A band-filling lower bound for the Hubbard model on the face-centred cubic lattice at n = 4/3

Spin-½ electrons move on an infinite three-dimensional lattice. The bond vectors, in the lattice basis, are (1,0,0), (0,1,0), (0,0,1), (1,0,−1), (1,−1,0), (0,1,−1). Each site has twelve bonds.

  H = −Σ_bonds t T_ij + Σ_sites U d_i,

with T_ij = Σ_σ (c†_iσ c_jσ + h.c.), n_i = n_i↑ + n_i↓ and d_i = n_i↑ n_i↓. Here t = 1 and U = 10. There are n = 4/3 electrons per site, and e is the ground-state energy per site. How well does Pauli's principle for the Hubbard operators bound e?

Bounds are rounded outwards (lower ones down, upper ones up). Gaps and percentages come from the printed numbers.

All sites are equivalent, so a ground state averaged over lattice symmetries and spin rotations has ⟨n_iσ⟩ = 2/3. Split c_σ into ξ_σ = c_σ(1 − n_−σ) and η_σ = c_σ n_−σ. Their mean anticommutators are 1/3 and 2/3, with no cross term. On a site Σ_σ η†η = 2d and ξ†η = 0, so for any μ and λ, H − μN is a quadratic form in (ξ, η). Each level ε of the hopping matrix gives it the block [[ε − μ, ε − λ], [ε − λ, ε − μ + 5]]. Since 0 ≤ A†A ≤ {A, A†} for any sum A of these operators, the matching block of occupations lies between 0 and diag(1/3, 2/3). Its least energy f is the sum of the negative eigenvalues of that diagonal matrix times the form's block. They solve E² − τE + D = 0, with τ the product's trace and D its determinant. With both spins,
  e ≥ (4/3)μ + 2 avg f(ε),
where avg is the mean over the levels.

The band is ε = −2 cos k₁ − 2 cos k₂ − 2 cos k₃ − 2 cos(k₁ − k₃) − 2 cos(k₁ − k₂) − 2 cos(k₂ − k₃). Let w sum the products of t over the walks of j steps from the origin to each site. By j:
    1: 1 on (−1,0,0), (−1,0,1), (−1,1,0), (0,−1,0), (0,−1,1), (0,0,−1), (0,0,1), (0,1,−1), (0,1,0), (1,−1,0), (1,0,−1), (1,0,0). Σw² = 12.
    2: 12 on (0,0,0); 4 on 18 sites; 2 on 24 sites; 1 on 12 sites. Σw² = 540.
    3: 48 on (0,0,0); 45 on 12 sites; 24 on 6 sites; 18 on 24 sites; 12 on 12 sites; 9 on 24 sites; 6 on 8 sites; 3 on 48 sites; 1 on 12 sites. Σw² = 42240.
    4: 540 on (0,0,0); 360 on 12 sites; 288 on 6 sites; 204 on 24 sites; 148 on 12 sites; 96 on 24 sites; 72 on 8 sites; 52 on 48 sites; 36 on 6 sites; 24 on 36 sites; 16 on 24 sites; 12 on 24 sites; 6 on 24 sites; 4 on 48 sites; 1 on 12 sites. Σw² = 4038300.
    5: 4320 on (0,0,0); 3520 on 12 sites; 2640 on 6 sites; 2080 on 24 sites; 1600 on 12 sites; 1240 on 24 sites; 960 on 8 sites; 710 on 48 sites; 480 on 6 sites; 405 on 12 sites; 370 on 24 sites; 280 on 24 sites; 220 on 24 sites; 160 on 24 sites; 115 on 48 sites; 100 on 24 sites; 50 on 48 sites; 40 on 12 sites; 30 on 24 sites; 25 on 24 sites; 20 on 24 sites; 10 on 48 sites; 5 on 48 sites; 1 on 12 sites. Σw² = 423550512.
The moment M_j = avg ε^j is (−1)^j w at the start, and M_2j = Σw². These and longer walks give M_1 = 0, M_2 = 12, M_3 = −48, M_4 = 540, M_5 = −4320, M_6 = 42240, M_7 = −403200 and M_8 = 4038300.

A site's |t| add up to 12, so x = ε/12 lies in [−1, 1], and any polynomial p(x) ≤ f there gives a bound. It suffices that p ≤ 0, p ≤ τ and p² − τp + D ≥ 0, which exact root isolation confirms. The mean of x^j is M_j/12^j.
  μ = 5.3, λ = 2.1: τ = ε − 59/30, D = −(14/45)ε − 47/75, p = −9.156x² + 8.086x − 2.385, and 106/15 + 2(−2.385 − 9.156 × 1/12) gives e ≥ 0.7706.
  μ = 6.3, λ = 2.9: τ = ε − 89/30, D = −0.4ε − 11/225, p = −8.508x⁴ − 14.345x³ − 7.611x² + 10.681x − 3.039, and 8.4 + 2(−3.039 − 7.611 × 1/12 − 14.345 × (−1/36) − 8.508 × 5/192) gives e ≥ 1.4073.
  μ = 6.3, λ = 2.9: τ = ε − 89/30, D = −0.4ε − 11/225, p = 9.408x⁶ + 12.829x⁵ − 6.164x⁴ − 16.354x³ − 7.954x² + 10.754x − 3.029, and 8.4 + 2(−3.029 − 7.954 × 1/12 − 16.354 × (−1/36) − 6.164 × 5/192 + 12.829 × (−5/288) + 9.408 × 55/3888) gives e ≥ 1.4245.
For the last, with each entry rounded from its exact value:
ε | τ | D | roots | f | p
−12 | −14.9667 | 4.7511 | −14.6422, −0.3245 | −14.9667 | −14.9680
−9 | −11.9667 | 3.5511 | −11.6622, −0.3045 | −11.9667 | −11.9896
−6 | −8.9667 | 2.3511 | −8.6963, −0.2704 | −8.9667 | −8.9894
−3 | −5.967 | 1.151 | −5.767, −0.200 | −5.967 | −5.993
0 | −2.967 | −0.049 | −2.983, 0.016 | −2.983 | −3.029
3 | 0.033 | −1.249 | −1.101, 1.134 | −1.101 | −1.102
6 | 3.033 | −2.449 | −0.663, 3.696 | −0.663 | −1.522
9 | 6.033 | −3.649 | −0.554, 6.587 | −0.554 | −3.568
12 | 9.033 | −4.849 | −0.508, 9.542 | −0.508 | −0.510

Upper bounds come from trial states. Uncorrelated sites, filled at random so as to minimize just the on-site terms, have energy 10/3. A Hartree–Fock state (local spins up to 0.33, a net spin of 0.33 per site) gives e ≤ 1.9853. Separate rods holding 13/24 of the bonds, in matrix-product states of bond dimension 50, give e ≤ 2.2564. A gap is the distance from a lower bound to 1.9853, relative to the energy 10/3 − 1.9853 ≈ 1.3480 gained over the uncorrelated sites.

Higher degrees use longer walks:
highest degree allowed | μ | λ | lower bound | gap | seconds
2 | 5.3 | 2.1 | 0.7706 | 90% | 0.3
4 | 6.3 | 2.9 | 1.4073 | 43% | 0.2
6 | 6.3 | 2.9 | 1.4245 | 42% | 0.2
8 | 6.16 | 2.68 | 1.4583 | 39% | 0.3
12 | 6.28 | 2.59 | 1.4831 | 37% | 0.4
16 | 6.31 | 2.55 | 1.4876 | 37% | 1
24 | 6.3 | 2.51 | 1.4942 | 36% | 1

Bounding the two parts of H separately gives −2.1339 for the free band (at degree 24) and 10/3 for the on-site term, or 1.1994 together, a gap of 58%. The table's last row closes 38% of that. With λ = μ, so that no multiple of ξ†η = 0 is added to H − μ Σ c†c, degree 24 gives −0.2131 in place of 1.4942.

Anderson's bound instead spreads one cell of H − μN over equivalent terms of an operator h on the sites 011 012 021 101 110 111, numbered from 1, and takes its lowest level over all particle numbers. Sites are named by position, so 100 is the site at (1,0,0). The best weights, at μ = 11.75, round to
  h = −4.51(T_12 + T_13 + T_14 + T_15 + T_26 + T_36 + T_46 + T_56)/8 − 0.89 T_16 − 0.6(T_23 + T_45)/2 + 5.31(d_1 + d_6)/2 + 4.69(d_2 + d_3 + d_4 + d_5)/4 − 6.34(n_1 + n_6)/2 − 5.41(n_2 + n_3 + n_4 + n_5)/4.
With 0, 1, 2, … electrons the lowest levels are about 0.00, −4.85, −9.09, −10.69, −12.10, −13.43, −14.22, −14.835, −14.837, −14.841, −14.815, −14.22, −13.50. The proved minimum gives e ≥ −14.8406 + 11.75 × 4/3 ≥ 0.8260. A separate certificate, not shown, has less rounded coefficients, and its own minimum over all particle numbers gives 0.8320.
Below, U varies, and new upper bounds are from mean-field states.
U | separate parts | degree 24 | cluster | upper bound
2.5 | −1.3006 | −1.1231 | −1.7769 | −0.9900
5 | −0.4673 | −0.2203 | −0.8996 | 0.1209
10 | 1.1994 | 1.4942 | 0.8320 | 1.9853
20 | 4.5327 | 4.8581 | 4.2405 | 5.3186
40 | 11.1994 | 11.5431 | 10.9748 | 11.9853
The cluster never beats the degree-24 bound here.

Result: 1.4942 ≤ e ≤ 1.9853, a gap of 36%. The lower bound comes from band filling at degree 24, by a separate certificate that is not shown.